Positive kernels for the spin-½ chain with Ising couplings (1/3)^(r − 1), short-range XX bonds and short-range Ising bonds

Each site n ∈ ℤ has a spin Sₙ of length ½ (ħ = 1), and

H = Σₙ Σᵣ J(r) SᶻₙSᶻₙ₊ᵣ + Σₙ [0.25 (SˣₙSˣₙ₊₁ + SʸₙSʸₙ₊₁) − 0.5 SᶻₙSᶻₙ₊₁],

with J(r) = (1/3)^(r − 1) for every r ≥ 1. Bound the ground-state energy per site, e, with no cut-off on the range.

Bounds are rounded outwards (lower ones down, upper ones up), and each term of a lower bound, such as the self-energy, is rounded down. Gaps and percentages come from the printed numbers.

For a block of ℓ adjacent spins with total spin T, let Q(ℓ) = (Tᶻ)² ≥ 0. Summed over positions, it holds each pair at distance r < ℓ with weight 2(ℓ − r), and each (Sᶻₙ)² with weight ℓ. Since J = 1, 1/3, 1/9, 1/27, 1/81, 1/243, … is convex, the numbers a(ℓ) = [J(ℓ − 1) − 2J(ℓ) + J(ℓ + 1)]/2 are positive: a(4) = 2/81, a(5) = 2/243, a(6) = 2/729, a(7) = 2/2187, …. Per site, the sum of a(ℓ)Q(ℓ) over ℓ ≥ 4 is ½G(0) (Sᶻₙ)² + Σᵣ G(r) SᶻₙSᶻₙ₊ᵣ, where G equals J for r ≥ 3 and continues inwards along a straight line, G(2) = 5/27, G(1) = 7/27 and G(0) = 1/3. G is called a positive kernel because this operator is nonnegative. Odd blocks have half-integer spin and Q ≥ 1/4, so it is even at least (1/4)[a(5) + a(7) + …] ≥ 0.0023.

Taking that operator out of H leaves J − G = 20/27 at r = 1 and 4/27 at r = 2, the short-range terms, and the self-energy −(1/6) (Sᶻₙ)² = −1/24. Apart from that constant, this is the sum of the translates of

K = (13/108) (Sᶻ₁Sᶻ₂ + Sᶻ₂Sᶻ₃) + (4/27) Sᶻ₁Sᶻ₃ + (1/8) (Sˣ₁Sˣ₂ + Sʸ₁Sʸ₂ + Sˣ₂Sˣ₃ + Sʸ₂Sʸ₃),

and so at least K's lowest level per site. The sectors of K begin at −0.1188 for total Sᶻ = ±½ (3 states) and 7/72 ≈ 0.097 for ±3/2 (1). So e ≥ −0.1188 − 0.0417 + 0.0023 = −0.1582.

A matrix-product state of bond dimension 24, with blocks of over 49 spins bounded piecewise by Cauchy–Schwarz, gives e ≤ −0.1359. It has ⟨Q(4)⟩ = 0.28, ⟨Q(5)⟩ = 0.30, ⟨Q(6)⟩ = 0.30, ⟨Q(7)⟩ = 0.32 and ⟨Q(12)⟩ = 0.34. Its Σ a(ℓ)[⟨Q(ℓ)⟩ − min Q(ℓ)] over 4 ≤ ℓ ≤ 49 is 0.0083, which is 37% of the gap from −0.1359 down to −0.1582.

Using only blocks with ℓ ≥ 6 gives G(0), …, G(4) ≈ 0.0535, 0.0453, 0.0370, 0.0288, 0.02058, so J − G ≈ 0.9547, 0.2963, 0.0823, 0.0165. Sharing each remaining term unevenly among its copies on five spins gives

K = −0.04 Sᶻ₁Sᶻ₂ + 0.26735 Sᶻ₂Sᶻ₃ + 0.26735 Sᶻ₃Sᶻ₄ − 0.04 Sᶻ₄Sᶻ₅ + 0.02 Sᶻ₁Sᶻ₃ + 0.2563 Sᶻ₂Sᶻ₄ + 0.02 Sᶻ₃Sᶻ₅ + 0.04115 Sᶻ₁Sᶻ₄ + 0.04115 Sᶻ₂Sᶻ₅ + 0.0165 Sᶻ₁Sᶻ₅ + 0.1 (Sˣ₁Sˣ₂ + Sʸ₁Sʸ₂) + 0.025 (Sˣ₂Sˣ₃ + Sʸ₂Sʸ₃) + 0.025 (Sˣ₃Sˣ₄ + Sʸ₃Sʸ₄) + 0.1 (Sˣ₄Sˣ₅ + Sʸ₄Sʸ₅).

The sectors of K begin at −0.13784 for total Sᶻ = ±½, −0.086 for ±3/2 and 0.21245 for ±5/2. So e ≥ −0.1379 − 0.0067 (self-energy) + 0.0002 (odd blocks) − 0.0001 (rounding of the couplings) = −0.1445.

Below, couplings that fit in a cluster are bounded by minimizing over density matrices with equal left and right marginals. The longer ones are each set to their least value, −0.25 J(r), or absorbed in a kernel that equals J at those distances. It is the straight line, or an optimized one that may hold any squares of weighted sums of 25 adjacent spins and reweight the odd blocks. A gap is the distance to −0.1359 as a fraction of |e| ≈ 0.1359.

spins | ΣJ beyond the cluster | bond by bond | gap | straight line | gap | optimized | gap | its time
3 | 0.17 | −0.195 | 43% | −0.1582 | 16% | −0.158 | 16% | 0.08 s
4 | 0.056 | −0.179 | 32% | −0.1582 | 16% | −0.158 | 16% | 0.1 s
5 | 0.019 | −0.148 | 8.9% | −0.1440 | 6.0% | −0.1439 | 5.9% | 0.1 s
6 | 0.0062 | −0.147 | 8.2% | −0.1440 | 6.0% | −0.1439 | 5.9% | 0.2 s
7 | 0.0021 | −0.1408 | 3.6% | −0.1403 | 3.2% | −0.1403 | 3.2% | 0.4 s
8 | 0.00069 | −0.1406 | 3.5% | −0.1403 | 3.2% | −0.1403 | 3.2% | 2 s

Altogether −0.1403 ≤ e ≤ −0.1359. The lower bound comes from the table's optimized entry for seven spins, by a separate certificate that is not printed. On eight spins the treatment of the far bonds hardly matters. The kernels there, and the uncertified means of SᶻₙSᶻₙ₊ᵣ, are:

r | J | straight-line G | optimized G | mean with the optimized G | in the trial state
0 | – | 0.00290 | 0.00402 | – | –
1 | 1.0 | 0.00259 | 0.00364 | −0.119 | −0.118
2 | 0.33 | 0.00229 | 0.00331 | 0.002 | 0.003
3 | 0.11 | 0.00198 | 0.00285 | −0.021 | −0.013
4 | 0.037 | 0.00168 | 0.00235 | 0.026 | 0.016
5 | 0.012 | 0.00137 | 0.00184 | −0.021 | −0.013
6 | 0.0041 | 0.00107 | 0.00134 | 0.002 | 0.008
7 | 0.0014 | 0.00076 | 0.00091 | −0.119 | −0.008